A one-dimensional cluster A₃BC with contact forces

The real line holds three bosons A of mass 1, one particle B of mass 1 and one particle C of mass 1. H = Σpᵢ²/2mᵢ + Σgᵢⱼδ(xᵢ − xⱼ) over ten pairs (ħ = 1), where g(AA) = 1, g(AB) = −2, g(AC) = −1 and g(BC) = −1. Is A₃BC stable, and where is the bottom E of its spectrum?

Decimal bounds, including those on the margin of stability, are rounded outwards (lower ones down, upper ones up). Percentages come from the printed bounds.

A pair of reduced mass μ has the cusp exp(−κ|x|), with κ = −μg: κ(AA) = −1 × 1/2 = −1/2, κ(AB) = 2 × 1/2 = 1, κ(AC) = 1 × 1/2 = 1/2 and κ(BC) = 1 × 1/2 = 1/2. So AB is bound at −½ × 1 × 2 = −1, AC is bound at −½ × 1/2 × 1 = −1/4 and BC is bound at −½ × 1/2 × 1 = −1/4.

Hall–Post: the internal kinetic energy is the sum of the pairs' relative ones with weights (mᵢ + mⱼ)/5, and each weight divides that pair's energy. Dropping the AA repulsion leaves E ≥ −3 × 1/(2/5) − 3 × (1/4)/(2/5) − (1/4)/(2/5) = −10.

Barta: E is at least the least Hψ/ψ of any positive ψ. The product ψ of the ten cusps cancels every δ, and decays in each gap at the rate a = Σκ of the pairs spanning it. With vᵢ = −∂ᵢ ln ψ/mᵢ, the ten orderings up to reflection have
ordering | a | v | Hψ/ψ = −Σ½mv² | probability
AAABC | 1/2, 2, 9/2, 2 | −1/2, −3/2, −5/2, 5/2, 2 | −19/2 | 1/44
AAACB | 1/2, 2, 9/2, 7/2 | −1/2, −3/2, −5/2, 1, 7/2 | −11 | 1/77
AABAC | 1/2, 2, 3/2, 2 | −1/2, −3/2, 1/2, −1/2, 2 | −7/2 | 3/44
AABCA | 1/2, 2, 3/2, 1/2 | −1/2, −3/2, 1/2, 1, 1/2 | −2 | 3/11
AACAB | 1/2, 2, 2, 7/2 | −1/2, −3/2, 0, −3/2, 7/2 | −17/2 | 9/308
AACBA | 1/2, 2, 2, 1/2 | −1/2, −3/2, 0, 3/2, 1/2 | −5/2 | 9/44
ABAAC | 1/2, 2, 3/2, 2 | −1/2, −3/2, 1/2, −1/2, 2 | −7/2 | 3/44
ABACA | 1/2, 2, 3/2, 1/2 | −1/2, −3/2, 1/2, 1, 1/2 | −2 | 3/11
ACAAB | 1/2, 3/2, 2, 7/2 | −1/2, −1, −1/2, −3/2, 7/2 | −8 | 3/77
BAAAC | 7/2, 2, 3/2, 2 | −7/2, 3/2, 1/2, −1/2, 2 | −19/2 | 3/308
The least value, in AAACB, proves E ≥ −11. The probabilities go as 1/Πa, and averaging gives E ≤ −34/11 ≤ −3.0909.

The v need not be a gradient. Squaring ∂ᵢ + mᵢvᵢ proves E ≥ −max Σ½mv² whenever the separation speeds of two neighbours, before and after their exchange, add up to at least −2g: −2 for AA, 4 for AB, 2 for AC and 2 for BC. The optimum rounds to this, with v reversed and negated in mirror images.
ordering | v | Σ½mv²
AAABC | 0, −0.92, −1.92, 1.29, 1.54 | 4.28425
AAACB | 0, −0.78, −1.78, 0.4, 2.15 | 4.27965
AABAC | −0.81, −1.81, −0.09, 0.7, 2.02 | 4.25535
AABCA | −0.96, −1.96, 0.24, 0.99, 1.67 | 4.2949
AACAB | −0.36, −1.36, −0.3, −0.48, 2.5 | 4.2748
AACBA | −0.78, −1.78, −0.32, 0.93, 1.95 | 4.2733
ABAAC | −1.68, −1.21, 1.07, 0.07, 1.77 | 4.2846
ABACA | −1.87, −1.23, 0.57, 1.11, 1.41 | 4.27745
ACAAB | −0.96, −0.8, 0.14, −0.86, 2.5 | 4.2854
BAAAC | −2.19, 1.34, 0.34, −0.66, 1.18 | 4.26765
In AABCA, for instance, AA has 2 × (−1) = −2, AB has 2.2 + 1.8 = 4 with ABACA, BC has 0.75 + 1.25 = 2 with AACBA and CA has 0.68 + 1.32 = 2 with AABAC. Hence E ≥ −4.2949.

For an upper bound, let the rate in a gap depend freely on the two groups that it separates: a = 1.1 for A–A₂BC, 2.9 for B–A₃C, 1.9 for C–A₃B, 2.5 for A₂–ABC, 2.4 for AB–A₂C, 2.1 for AC–A₂B and 3.9 for BC–A₃.
ordering | probability, rounded to sum to 1 | v | Σ½mv² | contacts Σga
AAABC | 0.0560 | −1.1, −1.4, −1.4, 2, 1.9 | 6.370 | 1.1 + 2.5 − 7.8 − 1.9 = −6.1
AAACB | 0.0367 | −1.1, −1.4, −1.4, 1, 2.9 | 7.270 | 1.1 + 2.5 − 3.9 − 2.9 = −3.2
AABAC | 0.1039 | −1.1, −1.4, 0.4, 0.2, 1.9 | 3.490 | 1.1 − 5 − 4.2 − 1.9 = −10
AABCA | 0.1795 | −1.1, −1.4, 0.4, 1, 1.1 | 2.770 | 1.1 − 5 − 2.1 − 1.1 = −7.1
AACAB | 0.0596 | −1.1, −1.4, 0.1, −0.5, 2.9 | 5.920 | 1.1 − 2.5 − 2.4 − 5.8 = −9.6
AACBA | 0.1571 | −1.1, −1.4, 0.1, 1.3, 1.1 | 3.040 | 1.1 − 2.5 − 2.4 − 2.2 = −6
ABAAC | 0.1082 | −1.1, −1.3, 0.3, 0.2, 1.9 | 3.320 | −2.2 − 4.8 + 2.1 − 1.9 = −6.8
ABACA | 0.1870 | −1.1, −1.3, 0.3, 1, 1.1 | 2.600 | −2.2 − 4.8 − 2.1 − 1.1 = −10.2
ACAAB | 0.0709 | −1.1, −1, −0.3, −0.5, 2.9 | 5.480 | −1.1 − 2.1 + 2.4 − 5.8 = −6.6
BAAAC | 0.0411 | −2.9, 0.5, 0.3, 0.2, 1.9 | 6.200 | −5.8 + 2.4 + 2.1 − 1.9 = −3.2
The unrounded entries give E ≤ −3.7279, and sums of 3, 8 and 24 such functions, with identical particles told apart and then symmetrized, give −3.8461, −3.8733 and −3.8936 (4.4 s).

Against E ≤ −3.8936, relative gaps are 157% for Hall–Post, 183% for Barta and 9.9% for the unrounded v, whose bound is −4.2782 (30 ms). Dropping the AA repulsion lowers that to −5.836. Uncertified, the optimum's multipliers (and the trial state) give probability 0.120 (0.168) to ABACA, 0.128 (0.159) to AABCA and 0.119 (0.141) to AACBA, the trial state's three likeliest orderings, while ⟨δ⟩ is 0.30 (0.45) for AA, 1.04 (0.98) for AB, 0.75 (0.77) for AC and 1.00 (0.97) for BC.

The same bound on the fragments gives thresholds of at least −3.2342 for A + A₂BC, at least −2.4221 for C + A₃B, at least −2.0519 for AC + A₂B, at least −1.8832 for A₂ + ABC, at least −1.4445 for AB + A₂C, at least −0.5736 for B + A₃C and −1/4 for BC + A₃. So A₃BC is stable, by at least 0.6594, or about 17% of |E|.